A two-dimensional donor in a disc with a magnetic field and a Robin wall: Temple and Lehmann bounds

In effective atomic units, H = ½(−i∇ + A)² − 1/r acts in the 2D continuum region r < 2, with ∂ψ/∂r = −ψ at r = 2. The vector potential A_φ = 0.25r describes a uniform field B = 0.5. States go as e^(imφ). Enclose E, the lowest level with m = −1. Levels are counted within that sector.

Bounds, including intermediate ones, are rounded outwards (lower ones down, upper ones up). Gaps and percentages come from the printed numbers.

If E < ρ ≤ E₂, the second level, then (H − E)(H − ρ) ≥ 0. That gives Temple's E ≥ ⟨H⟩ − variance/(ρ − ⟨H⟩) whenever ⟨H⟩ < ρ. Here ½(m/r + A_φ)² = 0.5/r² − 0.25 + 0.03125r². A polynomial with one node whose local energy Hψ/ψ is proved to exceed 2.64 shows that E₂ does too. Rounding down, take ρ = 2.6.

Put r = 2x and write the radial function as r f(x). On 0 < x < 1,
  Hf = [−x f″ − 3f′ − (4 + 2x − x³)f]/(8x).
The measure is x³ dx, and f needs f′(1) = −3f(1). The first three basis functions are
  f₁ = 4 − 3x,  Hf₁ = −(7/8)/x + 1/2 + (3/4)x + ½x² − (3/8)x³
  f₂ = 5x − 4x²,  Hf₂ = −(15/8)/x + 3/2 + (3/4)x + x² + (5/8)x³ − ½x⁴
  f₃ = 6x² − 5x³,  Hf₃ = −6 + (51/8)x + x² + (5/4)x³ + (3/4)x⁴ − (5/8)x⁵
i, j | ⟨fᵢ, fⱼ⟩ | ⟨fᵢ, Hfⱼ⟩ | ⟨Hfᵢ, Hfⱼ⟩
1, 1 | 7/10 | −269/6720 | 331/4480
1, 2 | 23/42 | 59/6720 | 10771/63360
2, 2 | 19/42 | 2057/20160 | 25891/63360
1, 3 | 25/56 | 311/10080 | 182999/887040
2, 3 | 193/504 | 15641/110880 | 1979129/3843840
3, 3 | 1/3 | 6241/31680 | 4361531/5765760

Alone, f₁ has ⟨H⟩ = −269/4704 ≈ −0.0572 and variance 0.1023. Subtracting 0.1023/2.657 ≈ 0.0385 gives E ≥ −0.0957.
The 2×2 secular equation 35520ε² − 92502ε − 8809 = 0 has roots −0.091981 and 2.6963 (rounded up), so E ≤ −0.091981. Lehmann's vector, which maximizes the Temple bound, is near
  f = 5f₁ − 2f₂ = 20 − 25x + 8x²,
  Hf = −(5/8)/x − 1/2 + (9/4)x + ½x² − (25/8)x³ + x⁴,
with ⟨H⟩ = −15487/168480 ≈ −0.091922 and variance 0.001326. Subtracting 0.001326/2.692 ≈ 0.000493 gives E ≥ −0.092415.
The 3×3 secular equation ε³ − 10.9254ε² + 21.3283ε + 2.05809 ≈ 0 has roots −0.092112, 2.6798 and 8.3378 (rounded up), so E ≤ −0.092112. Lehmann's vector is near
  f = 17f₁ − 8f₂ + f₃ = 68 − 91x + 38x² − 5x³,
  Hf = (1/8)/x − 19/2 + (105/8)x + (3/2)x² − (81/8)x³ + (19/4)x⁴ − (5/8)x⁵,
with ⟨H⟩ ≈ −0.09202742 and variance 2.397e-4. Subtracting 2.397e-4/2.692 ≈ 0.00008904 gives E ≥ −0.0921165.

More polynomials close the gap, which is given relative to Δ = E₂ − E ≈ 2.74:
functions | Ritz upper | Temple with Ritz's vector | Lehmann lower | gap/Δ | seconds
1 | −0.057 | −0.096 | −0.096 | 0.014 | 0.001
2 | −0.09198 | −0.09246 | −0.09238 | 1.5e-4 | 0.002
3 | −0.0921127 | −0.0921261 | −0.0921164 | 1.4e-6 | 0.003
4 | −0.092114470 | −0.092114499 | −0.092114493 | 8.4e-9 | 0.005

At ρ = 2.6, raising the lower bound from −0.0921164 to −0.092114493 closes 52% of the 3-function gap.

The sector's lowest level of H + g/r is concave in g, with slope ⟨1/r⟩. Local-energy bounds put it above −0.0036 at g = 0.1, above −0.1819 at g = −0.1 and below −0.0921 at g = 0. The two chords give 0.885 ≤ ⟨1/r⟩ ≤ 0.898.